The mixture A₅B₂ in a two-dimensional trap, with Gaussian forces

Five bosons A of mass 3 and two bosons B of mass 1 move in ℝ², each with p²/2m + ½mx² (ħ = ω = 1). A pair at distance r has V = −0.5 exp(−r²) for AA, V = exp(−r²) for AB and V = exp(−r²) for BB. E is the ground-state energy.

Bounds, including those on the pairs' levels, are rounded outwards (lower ones down, upper ones up). The gap and percentages come from the printed numbers.

The total mass is 15 + 2 = 17. Post's identity makes H − 1 a sum of pair terms ½wp² + ½kr² + V, with k = mm′/17 and w = (m + m′)²/(17mm′). Bazley's projection certifies their levels.
pair | number | k | w | √(wk) | first order | level ≥
AA | 10 | 9/17 | 4/17 | 0.3529 | 0.3529 − 0.3000 | 0.0334
AB | 10 | 3/17 | 16/51 | 0.2353 | 0.2353 + 0.4286 | 0.5152
BB | 1 | 1/17 | 4/17 | 0.1176 | 0.1176 + 0.3333 | 0.2666
So E ≥ 1 + 10 × 0.0334 + 10 × 0.5152 + 0.2666 = 6.7526.

The internal kinetic energy of A₅ and B₂ can be reshared, since any normalized mix of pᵢ − P/N, pⱼ − P′/N′ and two species' relative momentum is conjugate to r, with P and P′ their total momenta. A share s from N bosons of total mass M gives like pairs w = 4s/M, and n unlike pairs √w = Σ√(s(N − 1)²/Mn) + √((M + M′)²/17MM′n). A gives 0.96 (was 15/17) to AA and 0.04 (was 2/17) to AB; B gives 0.837 (was 15/17) to AB and 0.163 (was 2/17) to BB (0.26 s to optimize).
pair | w, rounded down | √(wk) | first order | level ≥
AA | 0.96 × 4/15 ≥ 0.25600 | 0.3681 | 0.3681 − 0.2949 | 0.0539
AB | [√(0.04 × 8/75) + √(0.837 × 1/20) + √(17/300)]² ≥ 0.25800 | 0.2134 | 0.2134 + 0.4527 | 0.4989
BB | 0.163 × 2 ≥ 0.32600 | 0.1385 | 0.1385 + 0.2981 | 0.2860
Now E ≥ 1 + 10 × 0.0539 + 10 × 0.4989 + 0.2860 = 6.8140.

From above take exp(−½Σar²), with a = 0.73 for AA, 0.077 for AB and 0.014 for BB. A pair has ⟨r²⟩ = R and ⟨exp(−r²)⟩ = (1 + R)^(−1), where R is its resistance in a network of conductances a. Modes within A have stiffness 5 × 0.73 + 2 × 0.077 = 3.804 and within B have stiffness 5 × 0.077 + 2 × 0.014 = 0.413. Energies are rounded up.
pair | R | (1/2)a(1/m + 1/m′) | (1/2)kR | ⟨V⟩ | all such pairs
AA | 2/3.804 ≈ 0.52576 | 0.2434 | 0.1392 | −0.3277 | 0.5490
AB | (4/5)/3.804 + (1/2)/0.413 + 1/0.7700 ≈ 2.720 | 0.0514 | 0.2400 | 0.2689 | 5.6030
BB | 2/0.413 ≈ 4.843 | 0.0140 | 0.1425 | 0.1712 | 0.3277
With the centre of mass, E ≤ 7.4797.

So 6.8140 ≤ E ≤ 7.4797. The gap 0.6657 is 11% of the trial state's Σ|⟨V⟩| = 6.14, and resharing closed 8% of Post's. Gaussians of the unrounded widths overshoot the reshared levels by totals of 0.0106 for AA, 0.5743 for AB and 0.0614 for BB, leaving 0.0194 for the trial state's extra kinetic energy and rounding. Whether E is above the free 7 stays open.

Changing only AB gives:
V for AB | A's share to AB | Post | reshared | upper
−exp(−r²) | 0.258 | −1.558 | −1.406 | −0.988
0.5 exp(−r²) | 0.032 | 5.699 | 5.776 | 6.001
2 exp(−r²) | 0.064 | 7.827 | 7.852 | 9.789